Certified bond orders and charges of calicene in the Hubbard model

The molecule is C₈H₆, with the SMILES C1=CC(=C2C=C2)C=C1. Its eight carbons, numbered in that order, have one π orbital each, and the nine bonds are 1–2–3–4–5–6, 7–8, 1–8, 3–7 and 4–6. The Hamiltonian is H = −Σ tᵢⱼhᵢⱼ + U Σ nᵢ↑nᵢ↓, where hᵢⱼ = Σσ (c†ᵢσ cⱼσ + h.c.) hops along a bond. The hopping tᵢⱼ is 1.1 on 1–2, 3–4, 5–6 and 7–8, and 0.9 on the other bonds, with U = 2.

Consider the lowest state of this finite lattice model with eight π electrons and total spin S = Sᶻ = 0, or the equal mixture if there are several. We bound its expectation values of 12 local operators X, such as h₅₆, n₃, n₅↑n₅↓ and S₅·S₆. A bond's order is ⟨hᵢⱼ⟩/2.

Bounds are rounded outwards (lower ones down, upper ones up). Ratios and percentages come from the printed numbers.

The Hückel levels are −2.321, −1.785, −0.738, −0.624, 0.794, 1.100, 1.638 and 1.936, so eight free electrons close a shell below a gap of 1.418. Atom by atom, the frontier orbitals are (0.44, −0.11, −0.61, −0.17, 0.31, 0.31, −0.11, 0.44) at −0.624 and (0.26, −0.39, 0.03, 0.62, −0.29, −0.29, −0.39, 0.26) at 0.794. A Lanczos vector of spin 0 over 4900 determinants shows that the lowest singlet has ⟨H⟩ ≤ −7.3352, against −6.8300 for the best determinant found, a correlation energy of 0.5052. So that singlet's ⟨X⟩ lies between the least and greatest values over all moments that obey its ceiling on ⟨H⟩, make ⟨A†B⟩ a positive semidefinite matrix, and have ⟨A†Z⟩ = 0 for Z = Σnᵢ − 8 and the total Sᶻ and S⁺. They are also invariant under spin rotations and the four permutations of the atoms that preserve H. A and B run over 1, cᵢσ, nᵢ, nᵢ↑nᵢ↓, cᵢ↑cᵢ↓ and the spins Sᵢ and the families below, together with adjoints, spin-rotated images and i ↔ j.

level | added | moments | ⟨H⟩ ≥ | room under the ceiling | room/correlation energy | seconds for all X
1 | nᵢ↓cᵢ↑ on the 8 atoms | 144 | −7.6228 | 0.2876 | 57% | 1.2
2 | Sᶻᵢcⱼ↑ + S⁻ᵢcⱼ↓ on the 9 bonds; Sᶻᵢcₖ↑ + S⁻ᵢcₖ↓ on the 9 pairs i, k two bonds apart | 489 | −7.3767 | 0.0415 | 8.2% | 8.1
3 | nᵢcⱼ↑ on the 9 bonds; c†ⱼ↓cᵢ↑cᵢ↓ on the 9 bonds; c†ᵢσ cⱼσ′ and cᵢσ cⱼσ′ on the 9 bonds | 1171 | −7.3488 | 0.0136 | 2.7% | 47
4 | stationarity conditions, ⟨[H, A†B]⟩ = 0, true of any eigenstate, for A and B of the form cᵢ↑ or nᵢ↓cᵢ↑ | 1171 | −7.3469 | 0.0117 | 2.3% | 44

Each end of each interval on ⟨X⟩ has its own verified certificate.

X | free electrons | level 1 | level 2 | level 3 | level 4 | symmetry-averaged trial state
h₁₂ | 1.546 | [0.94, 1.81] | [1.36, 1.67] | [1.443, 1.612] | [1.505, 1.562] | 1.544
h₁₈ | 1.033 | [0.23, 1.54] | [0.63, 1.13] | [0.739, 1.025] | [0.830, 0.925] | 0.873
h₂₃ | 0.993 | [0.41, 1.22] | [0.67, 0.99] | [0.743, 0.927] | [0.808, 0.858] | 0.832
h₄₅ | 1.017 | [0.35, 1.22] | [0.63, 0.98] | [0.707, 0.906] | [0.777, 0.836] | 0.809
h₅₆ | 1.568 | [0.73, 1.89] | [1.40, 1.73] | [1.490, 1.671] | [1.560, 1.605] | 1.589
h₅₆ − h₄₅ | 0.551 | [−0.39, 1.48] | [0.47, 1.06] | [0.608, 0.946] | [0.731, 0.827] | 0.780
n₃ | 1.211 | [0.73, 1.46] | [0.98, 1.27] | [1.0526, 1.2082] | [1.1178, 1.1424] | 1.1329
n₅ | 0.784 | [0.66, 1.12] | [0.776, 0.910] | [0.8072, 0.8836] | [0.8378, 0.8585] | 0.8465
n₃↑n₃↓ | 0.366 | [0.02, 0.50] | [0.175, 0.358] | [0.2169, 0.3224] | [0.2586, 0.2795] | 0.2711
n₅↑n₅↓ | 0.154 | [0.028, 0.209] | [0.075, 0.150] | [0.0914, 0.1341] | [0.1099, 0.1165] | 0.1125
S₄·S₅ | −0.097 | [−0.64, 0.64] | [−0.121, −0.037] | [−0.0967, −0.0520] | [−0.0811, −0.0644] | −0.0724
S₅·S₆ | −0.231 | [−0.67, 0.67] | [−0.452, −0.283] | [−0.4114, −0.3164] | [−0.3745, −0.3511] | −0.3633

Level 2 proves that bond 5–6 has a higher order than 4–5, that the interaction lowers ⟨n₅↑n₅↓⟩, that the interaction lowers ⟨S₅·S₆⟩ and that atom 5 has a positive π charge. Level 3 proves that atom 3 has a negative π charge. Subtracting level 4's intervals of h₅₆ and h₄₅ would give [0.724, 0.828], 1.08 times as wide as bounding the difference itself. Stationarity narrows the intervals by 63% for S₄·S₅ up to 85% for n₅↑n₅↓.

A worse trial state raises the ceiling. At level 3 the interval for h₄₅ then grows like this:

ceiling raised by | room | interval | width/√room
0 | 0.0136 | [0.707, 0.906] | 1.7
0.01 | 0.0236 | [0.674, 0.936] | 1.7
0.04 | 0.0536 | [0.605, 0.997] | 1.7
0.2 | 0.2136 | [0.393, 1.162] | 1.7

From the first row to the third, the width goes as the room to the power 0.49, near the ½ expected if the least energy at fixed ⟨X⟩ is quadratic in ⟨X⟩.